Zero-point energy of ³¹P³²S⁺ from local energies

The ¹Σ⁺ state of ³¹P³²S⁺, not rotating, is modelled in cm⁻¹ on the whole line by

H = −3.868 d²/dx² + V, V = 45360y² + 4400y³ + 1800y⁴, y = 1 − e⁻ˣ < 1.

Here x = 1.9(r − 1.841) for a bond length r in Å, and the reduced mass 15.733 u gives the kinetic coefficient K = 3.868. V was fitted to CCSD(T)/def2-TZVPP energies from 1.65 to 2.09 Å (rms error 0.9 cm⁻¹ about its unrounded minimum) and made to keep a single well outside that range; the rounded numbers define H.

Enclose the lowest eigenvalue E₀, and test the spectroscopic formulas for ³¹P³²S⁺ against it. All claims are about this model, not about experiment.

Bounds, including any figure marked "at least", are rounded outwards (lower ones down, upper ones up). Slacks and percentages come from the printed numbers.

Expanding, V = 45360(x² − 0.903x³ + 0.4775x⁴ + …). Perturbation theory then gives levels Y₀₀ + ωₑ(v + ½) − ωₑxₑ(v + ½)², with ωₑ = 2√(3.868·45360) = 837.740962, ωₑxₑ = 3.143199 and Dunham's constant Y₀₀ = 0.002698.

A Morse curve D(y − η)² has levels (2v + 1)√(KD)(1 − η) − K(v + ½)². With D = 42706 and η = −0.0005, V minus that curve is about −0.01068 − 42.71y + 2654y² + 4400y³ + 1800y⁴, which is at least −0.181 (lowest at y = 0.008). So

E₀ ≥ √(3.868·42706)·1.0005 − 3.868/4 − 0.181 ≥ 405.48.

For A = d/dx + W(y), H = K A†A + U with U = V − KW² + K(1 − y)dW/dy, so E₀ ≥ min U. A linear W repeats the Morse comparison. A term wy² in W would cancel the 4400y³ at w ≈ 5.25, and keeps U bounded below for |w| < √(1800/3.868) = 21.6. Take

W = −0.45152 + 108.283y + 5.247y²,
U ≈ 418.0501 − 0.0198y − 15.37y² + 4.707y³ + 1694y⁴.

U has minima 418.0151 at y = −0.068 and 418.0153 at y = 0.067, so E₀ ≥ 418.015. That removes 99% of the Morse bound's slack. It is still 0.072 under the best upper bound below, 418.0872531. In an uncertified grid solution the discarded K⟨A†A⟩ accounts for 3.6×10⁻⁵ cm⁻¹, and the rest is the mean of U above the bound.

From above, take φ = exp(−107.87x − 108.3e⁻ˣ). Integrating by parts, 216.6⟨yⁿ⁺¹⟩ = (0.86 − n)⟨yⁿ⟩ + n⟨yⁿ⁻¹⟩, so ⟨y⟩ = 0.003970, ⟨y²⟩ = 0.0046142389, ⟨y³⟩ = 1.238×10⁻⁵ and ⟨y⁴⟩ = 6.3787×10⁻⁵. The kinetic energy is 3.868·107.87/2, and

E₀ ≤ ⟨H⟩ ≈ 208.62058 + 209.30187 + 0.05446 + 0.11482, at most 418.0918.

The local energy Hφ/φ ≈ 418.189 − 58.65y − 7.347y² + 4400y³ + 1800y⁴ has variance σ² = 11.169. Also V ≥ 42700(y + 0.001)² − 1, which puts E₁ above 1210. Temple's inequality, E₀ ≥ ⟨H⟩ − σ²/(E₁ − ⟨H⟩), then lowers ⟨H⟩ by 11.169/(1210 − 418.0918) ≈ 0.01410, to E₀ ≥ 418.0776.

Now multiply φ by a polynomial F(y). Any positive ψ gives Barta's bound E₀ ≥ min Hψ/ψ, which is the factorization with W = −ψ′/ψ; a linear program chooses F for it. Temple's bound uses the F of lowest energy (Ritz's). Each slack is the distance below 418.0872531, relative to the anharmonic shift |E₀ − ωₑ/2| = 0.783.

degree ≤ | Barta | slack | Temple | slack | Ritz (upper) | time
0 | −6277.25 | 855000% | 418.0776 | 1.2% | 418.0918 | 300 ms
2 | −421.09 | 107000% | 418.0778 | 1.2% | 418.0917 | 400 ms
4 | 417.73 | 46% | 418.0872440 | 0.0012% | 418.0872551 | 500 ms
6 | 418.075 | 1.6% | 418.0872530 | 1.3×10⁻⁵% | 418.0872531 | 800 ms
8 | 418.08713 | 0.016% | 418.0872530 | 1.3×10⁻⁵% | 418.0872531 | 1.6 s

Barta's certificate for degree ≤ 6 is F = 1 + 0.0217y + 0.0162y² − 1.7364y³ − 1.86y⁴ − 1.14y⁵ + 4.1y⁶. Its local energy dips to 418.0760 at y = −0.136, 418.0750 at y = −0.012, 418.0757 at y = 0.100 and 6402 at y = 0.960, while φ has an rms width of 0.068 in y. Sturm's theorem shows that neither F nor (H − 418.075)(Fφ)/φ has a root with y ≤ 1.

Barta's bound passes Temple's for φ alone at degree 8. For ³¹P³²S⁺ the best enclosure is 418.0872530 ≤ E₀ ≤ 418.0872531 cm⁻¹. Hence ωₑ/2 = 418.870 is too high by at least 0.78, ωₑ/2 − ωₑxₑ/4 = 418.08468 is too low by at least 0.0025 and ωₑ/2 − ωₑxₑ/4 + Y₀₀ = 418.087379 is too high by at least 0.00012.

Gaps and ratios use the printed bounds unless stated. Intermediate decimals and uncertified values are each rounded from full precision. The final lower bound is the table's at degree 6, and the worked certificates are lower rungs.